A bulk donor with spin–orbit coupling along one axis, in a Zeeman field

In effective atomic units, H = ½p² + 0.6σ_yp_z − 0.2σ_z − 1/r, with Pauli matrices σ. Enclose E, the lowest level with L_z = m = 0 and odd parity under z → −z combined with σ_z, in the 3D continuum.

Bounds, including intermediate ones, are rounded outwards (lower ones down, upper ones up). Gaps and percentages come from the printed numbers.

Without the attraction, H₀ has the lowest band ½p² − √((0.6p_z)² + 0.2²). At its minimum the spin makes an angle with the field whose cosine is 5/9, and the energy is E₀ = −0.6²/2 − 0.2²/0.72 = −53/225.

Absorbing the coupling into a matrix gauge field costs at most 0.36/2, so the diamagnetic inequality gives E ≥ −0.5 − 0.18 − 0.2 = −0.88. Giving 0.315p² to the attraction puts its lowest level in this sector, n = 1, at −0.5/0.63. Then the band of H₀ − 0.315p² starts at −0.6²/0.74 − 0.37·0.2²/0.72 ≥ −0.5071. Together, E ≥ −1.3008. From above, the trial function e^(−λr) with nℓ, spin = 1s, ↓ has ⟨H⟩ = 0.5λ² − λ + 0.2, and λ = 1 gives E ≤ −0.3.

To prove E ≥ ε, show that H − ε has no negative eigenvalue. For a share t of the kinetic energy, write H − ε = [t(p² + λ²)/2 − 1/r] + W. The bracket is diagonal in the Sturmians, which are Coulomb functions with the common exponent λ and ⟨1/r⟩ = 1. Its entries are tλn − 1, with n = radial nodes + ℓ + 1, so only the first few are negative. If W ≥ 0, then W ≥ WP(PWP)⁻¹PW for any projector P (Aronszajn), and with P on a few Sturmians that leaves a finite matrix. For one function φ, with w = ⟨s, Wφ⟩ on each Sturmian s, the determinant changes sign, so that one negative eigenvalue is lifted, if ⟨φ, Wφ⟩ + Σw²/(tλn − 1) < 0. Sturmians left out of a table have w = 0.

Take t = 0.52, λ = 1.2 and ε = −0.78. Then the band of H₀ − 0.26p² starts at −0.6²/0.96 − 0.48·0.2²/0.72 = −241/600. That is at least ε + tλ²/2 = −0.4056, so W ≥ 0. For the single Sturmian φ with nℓ, spin = 1s, ↓,
  Wφ = [0.576/r + 0.06 + 0.6σ_yp_z − 0.2σ_z]φ.
The table has each operator's element between s and φ at λ = 1. By scaling, w is their sum with the weights 0.06/1.2 = 0.05, 0.6 and −0.2/1.2 ≈ −0.16667, plus 0.576 for s = φ.
s (nℓ, spin) | overlap | σ_yp_z | σ_z | w | tλn − 1 | w²/(tλn − 1)
1s, ↓ | 1 | 0 | −1 | 0.7927 | −0.376 | −1.671
2s, ↓ | −√2/2 | 0 | √2/2 | −0.1532 | 0.248 | 0.09464
2p, ↑ | 0 | √2/2 | 0 | 0.4243 | 0.248 | 0.7259
The last column and ⟨φ, Wφ⟩ = 0.7927 add up to −0.058 < 0. That lifts the bracket's only negative entry, so E ≥ −0.78.

A mixture φ = Σ c·s does better, at t = 0.47, λ = 1.1 and ε = −0.675. Then the band of H₀ − 0.235p² starts at −0.6²/1.06 − 0.53·0.2²/0.72 ≥ −0.36907. That covers ε + tλ²/2 = −0.39065. With ⟨X⟩ for ⟨s, Xφ⟩ at λ = 1.1,
  w = ⟨s, Wφ⟩ = 0.583·n·c + 0.07⟨1⟩ + 0.6⟨σ_yp_z⟩ − 0.2⟨σ_z⟩.
s (nℓ, spin) | c | ⟨1⟩ | ⟨σ_yp_z⟩ | ⟨σ_z⟩ | w | tλn − 1 | w²/(tλn − 1)
1s, ↓ | 10 | 8.448 | −2.828 | −8.448 | 6.414 | −0.483 | −85.17
2s, ↓ | 1 | −4.61006 | 0 | 4.61006 | −0.07872 | 0.034 | 0.18
2p, ↑ | −4 | −7.273 | 7.071 | −7.273 | 0.5241 | 0.034 | 8.079
3s, ↓ | 0 | −1.1134 | 1.6330 | 1.1134 | 0.6792 | 0.551 | 0.8372
3p, ↑ | 0 | 3.636 | 1.000 | 3.636 | 0.1273 | 0.551 | 0.029
3d, ↓ | 0 | 0 | 4.619 | 0 | 2.771 | 0.551 | 13.94
Here Σ cw = 61.96 and the last column sums to −62.10. Their total is negative, so E ≥ −0.675.

Now P takes all Sturmians with n ≤ N. The upper bound is Rayleigh–Ritz's in the same shells, with its own λ, and both are checked in interval arithmetic.
N | functions | λ | t | lower | upper | gap/binding | seconds, given λ
1 | 1 | 1.3 | 0.47 | −0.79 | −0.30 | 1.3 | 0.009
2 | 3 | 1.1 | 0.48 | −0.666 | −0.568 | 0.26 | 0.009
3 | 6 | 1.1 | 0.44 | −0.6235 | −0.6100 | 0.035 | 0.009
5 | 15 | 1.1 | 0.439 | −0.618389 | −0.61813 | 6.8e-4 | 0.01
7 | 28 | 1.1 | 0.439 | −0.6183132 | −0.6183094 | 9.9e-6 | 0.01
10 | 55 | 1.1 | 0.43 | −0.6183121015 | −0.6183120948 | 1.8e-8 | 0.01
λ and t are only roughly tuned in each row, so a row can do worse than an earlier bound. The binding energy obeys 0.3827565392 ≤ E₀ − E ≤ 0.3827565460, and relative gaps use its lower end. The earlier lower bounds fall short of the best upper one by 68% (diamagnetic inequality), 178% (shared kinetic energy), 42% (one-function projection) and 15% (mixture).

Perturbation theory from −1/2 adds 0.2 at first order, and −0.18 (ℓ = 1) at second order. Its total, −0.480, is above the best upper bound by 36% of the binding energy.

Keeping only the lowest angular momenta, at N = 5 and the same λ, with t searched afresh:
max ℓ | its weight in ψ at N = 10 (uncertified) | lower | upper
0 | 0.4606 | −0.78 | −0.30
1 | 0.4702 | −0.667 | −0.570
2 | 0.0544 | −0.6231 | −0.6110
3 | 0.0135 | −0.61921 | −0.6172

The best Ritz function's moments (uncertified), with the first trial's in brackets, are ⟨1/r⟩ ≈ 0.813 (1.00), ⟨r⟩ ≈ 1.88 (1.50), ⟨σ_yp_z⟩ ≈ −0.728 (0) and ⟨σ_z⟩ ≈ −0.0322 (−1.00).

Other levels, bounded the same way:
sector | level | lower | upper | level − E ≥ | ≤
m = 0, even parity | 1 | −0.81586 | −0.81585 | −0.19755 | −0.19753
m = 1, even parity | 1 | −0.38518 | −0.38517 | 0.23313 | 0.23315
m = 1, odd parity | 1 | −0.35280 | −0.35279 | 0.26551 | 0.26553

The sector's lowest level of H + gσ_z is concave in g, and its slope is the mean ⟨σ_z⟩. So the chords between lower bounds at ±g and E ≤ −0.6183120948 enclose that mean.
g | lower at g | lower at −g | mean ≥ | ≤
0.06 | −0.6256693407 | −0.6219094955 | −0.13 | 0.06
0.006 | −0.6185603393 | −0.6181742289 | −0.042 | −0.022
0.0006 | −0.6183319641 | −0.6182933427 | −0.0332 | −0.0312